Positive operators on three qubits: is AB + BA ≥ 0?

X, Y, Z are Pauli matrices, and a string is a product of them. Show that A and B are nonnegative, and decide whether AB + BA ≥ 0, as it would be for numbers.
  (a) A = 4 + 2X₁X₂ + Z₁X₂ + X₁Z₃; B = 5 + 2X₃ + 2X₂X₃ − 2X₁Z₃
  (b) A = 6 + 3X₁X₂ − 4Z₁X₂ + X₁Z₃; B = 6 + 2X₃ + X₂X₃ − 4X₁Z₃
  (c) A = 7 + 3X₁X₂ + Z₁X₂ + 3X₁Z₃; B = 7 − X₃ + 4X₂X₃ + 3X₁Z₃
  (d) A = 3 − X₁X₂ + Z₁X₂ + X₁Z₃; B = 7 − 4X₃ + X₂X₃ − 4X₁Z₃

Bounds are rounded outwards (lower ones down, upper ones up).

(a) A sum Σ aP of mutually anticommuting strings squares to Σ a², so it is at least −√(Σ a²). Splitting the terms into such groups,
  2X₁X₂ + Z₁X₂ ≥ −√(4 + 1) = −√5
  X₁Z₃ ≥ −1
and A ≥ 3 − √5 ≥ 0.76. Likewise
  2X₂X₃ − 2X₁Z₃ ≥ −√(4 + 4) = −2√2
  2X₃ ≥ −2
and B ≥ 3 − 2√2 ≥ 0.17. If A and B commuted, that would settle it. But AB − BA = −4iY₁X₂Z₃ + 4iX₁Y₃ + 4iX₁X₂Y₃.

Anticommuting pairs drop out of the symmetric product: AB + BA = 36 + 8X₁X₂X₃ + 8X₁X₃ − 8X₂Z₃ + 20X₁X₂ + 4Z₁X₂X₃ + 4Z₁X₃ + 10Z₁X₂ − 6X₁Z₃ + 16X₃ + 16X₂X₃. The question is whether M = AB + BA = 36 + 2H is nonnegative, where H = 4X₁X₂X₃ + 4X₁X₃ − 4X₂Z₃ + 10X₁X₂ + 2Z₁X₂X₃ + 2Z₁X₃ + 5Z₁X₂ − 3X₁Z₃ + 8X₃ + 8X₂X₃.

Take these blocks side by side (unnormalized, with Z = 1 on ↑):
  |↑⟩ − 2|↓⟩ on site 1, with ⟨X₁⟩ = −4/5, ⟨Z₁⟩ = −3/5
  |↑⟩ + |↓⟩ on site 2, with ⟨X₂⟩ = 1
  4|↑⟩ − 3|↓⟩ on site 3, with ⟨X₃⟩ = −24/25, ⟨Z₃⟩ = 7/25
A term's mean is the product of its parts' means in the blocks. This gives ⟨H⟩ = 4·(−4/5)·(−24/25) + 4·(−4/5)·(−24/25) − 4·(7/25) + 10·(−4/5) + 2·(−3/5)·(−24/25) + 2·(−3/5)·(−24/25) + 5·(−3/5) − 3·(−4/5)·(7/25) + 8·(−24/25) + 8·(−24/25) = −18.36. Then ⟨M⟩ = 36 + 2·(−18.36) = −0.72, so the inequality is false. M's least eigenvalue (uncertified) is about −0.826.

(b) Grouping the terms,
  3X₁X₂ − 4Z₁X₂ ≥ −√(9 + 16) = −5
  X₁Z₃ ≥ −1
and A ≥ 0. Likewise
  2X₃ − 4X₁Z₃ ≥ −√(4 + 16) = −2√5
  X₂X₃ ≥ −1
and B ≥ 5 − 2√5 ≥ 0.52. But AB − BA = 32iY₁X₂Z₃ + 4iX₁Y₃ + 2iX₁X₂Y₃.

Now AB + BA = 64 + 12X₁X₂X₃ + 6X₁X₃ − 24X₂Z₃ + 36X₁X₂ − 16Z₁X₂X₃ − 8Z₁X₃ − 48Z₁X₂ − 36X₁Z₃ + 24X₃ + 12X₂X₃. The question is whether M = AB + BA = 64 + 2H is nonnegative, where H = 6X₁X₂X₃ + 3X₁X₃ − 12X₂Z₃ + 18X₁X₂ − 8Z₁X₂X₃ − 4Z₁X₃ − 24Z₁X₂ − 18X₁Z₃ + 12X₃ + 6X₂X₃.

Take the state:
  4|↑↑↑⟩ − |↑↑↓⟩ + 4|↑↓↑⟩ − |↑↓↓⟩ on sites 1, 2 and 3, with ⟨X₃⟩ = ⟨Z₁X₃⟩ = ⟨X₂X₃⟩ = ⟨Z₁X₂X₃⟩ = −8/17, ⟨X₁X₂⟩ = ⟨X₁X₃⟩ = ⟨X₁Z₃⟩ = ⟨X₁X₂X₃⟩ = 0, ⟨Z₁X₂⟩ = 1, ⟨X₂Z₃⟩ = 15/17
This gives ⟨H⟩ = −12·(15/17) − 8·(−8/17) − 4·(−8/17) − 24 + 12·(−8/17) + 6·(−8/17) = −636/17 ≤ −37.4117. Then ⟨M⟩ = 64 + 2·(−636/17) = −184/17 ≤ −10.8235, so the inequality is false. M's least eigenvalue is about −11.224.

(c) Grouping the terms,
  Z₁X₂ + 3X₁Z₃ ≥ −√(1 + 9) = −√10
  3X₁X₂ ≥ −3
and A ≥ 4 − √10 ≥ 0.83. Likewise
  4X₂X₃ + 3X₁Z₃ ≥ −√(16 + 9) = −5
  −X₃ ≥ −1
and B ≥ 1. But AB − BA = 6iY₁X₂Z₃ − 6iX₁Y₃ + 24iX₁X₂Y₃.

Now AB + BA = 116 − 6X₁X₂X₃ + 24X₁X₃ + 18X₂Z₃ + 42X₁X₂ − 2Z₁X₂X₃ + 8Z₁X₃ + 14Z₁X₂ + 84X₁Z₃ − 14X₃ + 56X₂X₃. The question is whether M = AB + BA = 116 + 2H is nonnegative, where H = −3X₁X₂X₃ + 12X₁X₃ + 9X₂Z₃ + 21X₁X₂ − Z₁X₂X₃ + 4Z₁X₃ + 7Z₁X₂ + 42X₁Z₃ − 7X₃ + 28X₂X₃.

Take these blocks side by side:
  |↑↑⟩ + 5|↑↓⟩ + 2|↓↑⟩ + 5|↓↓⟩ on sites 1 and 3, with ⟨X₁⟩ = 54/55, ⟨Z₁⟩ = −3/55, ⟨X₃⟩ = ⟨X₁X₃⟩ = 6/11, ⟨Z₃⟩ = −9/11, ⟨X₁Z₃⟩ = −46/55, ⟨Z₁X₃⟩ = −2/11
  |↑⟩ − |↓⟩ on site 2, with ⟨X₂⟩ = −1
This gives ⟨H⟩ = −3·(6/11)·(−1) + 12·(6/11) + 9·(−1)·(−9/11) + 21·(54/55)·(−1) − (−2/11)·(−1) + 4·(−2/11) + 7·(−3/55)·(−1) + 42·(−46/55) − 7·(6/11) + 28·(−1)·(6/11) = −658/11 ≤ −59.8181. Then ⟨M⟩ = 116 + 2·(−658/11) = −40/11 ≤ −3.6363, so the inequality is false. M's least eigenvalue is about −3.775.

(d) Grouping the terms,
  Z₁X₂ + X₁Z₃ ≥ −√(1 + 1) = −√2
  −X₁X₂ ≥ −1
and A ≥ 2 − √2 ≥ 0.58. Likewise
  −4X₃ − 4X₁Z₃ ≥ −√(16 + 16) = −4√2
  X₂X₃ ≥ −1
and B ≥ 6 − 4√2 ≥ 0.34. But AB − BA = −8iY₁X₂Z₃ − 8iX₁Y₃ + 2iX₁X₂Y₃.

Now AB + BA = 34 + 8X₁X₂X₃ − 2X₁X₃ + 8X₂Z₃ − 14X₁X₂ − 8Z₁X₂X₃ + 2Z₁X₃ + 14Z₁X₂ − 10X₁Z₃ − 24X₃ + 6X₂X₃. The question is whether M = AB + BA = 34 + 2H is nonnegative, where H = 4X₁X₂X₃ − X₁X₃ + 4X₂Z₃ − 7X₁X₂ − 4Z₁X₂X₃ + Z₁X₃ + 7Z₁X₂ − 5X₁Z₃ − 12X₃ + 3X₂X₃.

Take these blocks side by side:
  7|↑↑⟩ + 6|↑↓⟩ − |↓↑⟩ − 2|↓↓⟩ on sites 1 and 3, with ⟨X₁⟩ = −19/45, ⟨Z₁⟩ = ⟨Z₁X₃⟩ = 8/9, ⟨X₃⟩ = 44/45, ⟨Z₃⟩ = ⟨X₁Z₃⟩ = 1/9, ⟨X₁X₃⟩ = −4/9
  |↑⟩ − |↓⟩ on site 2, with ⟨X₂⟩ = −1
This gives ⟨H⟩ = 4·(−4/9)·(−1) + 4/9 + 4·(−1)·(1/9) − 7·(−19/45)·(−1) − 4·(8/9)·(−1) + 8/9 + 7·(8/9)·(−1) − 5·(1/9) − 12·(44/45) + 3·(−1)·(44/45) = −818/45 ≤ −18.1777. Then ⟨M⟩ = 34 + 2·(−818/45) = −106/45 ≤ −2.3555, so the inequality is false. M's least eigenvalue is about −2.376.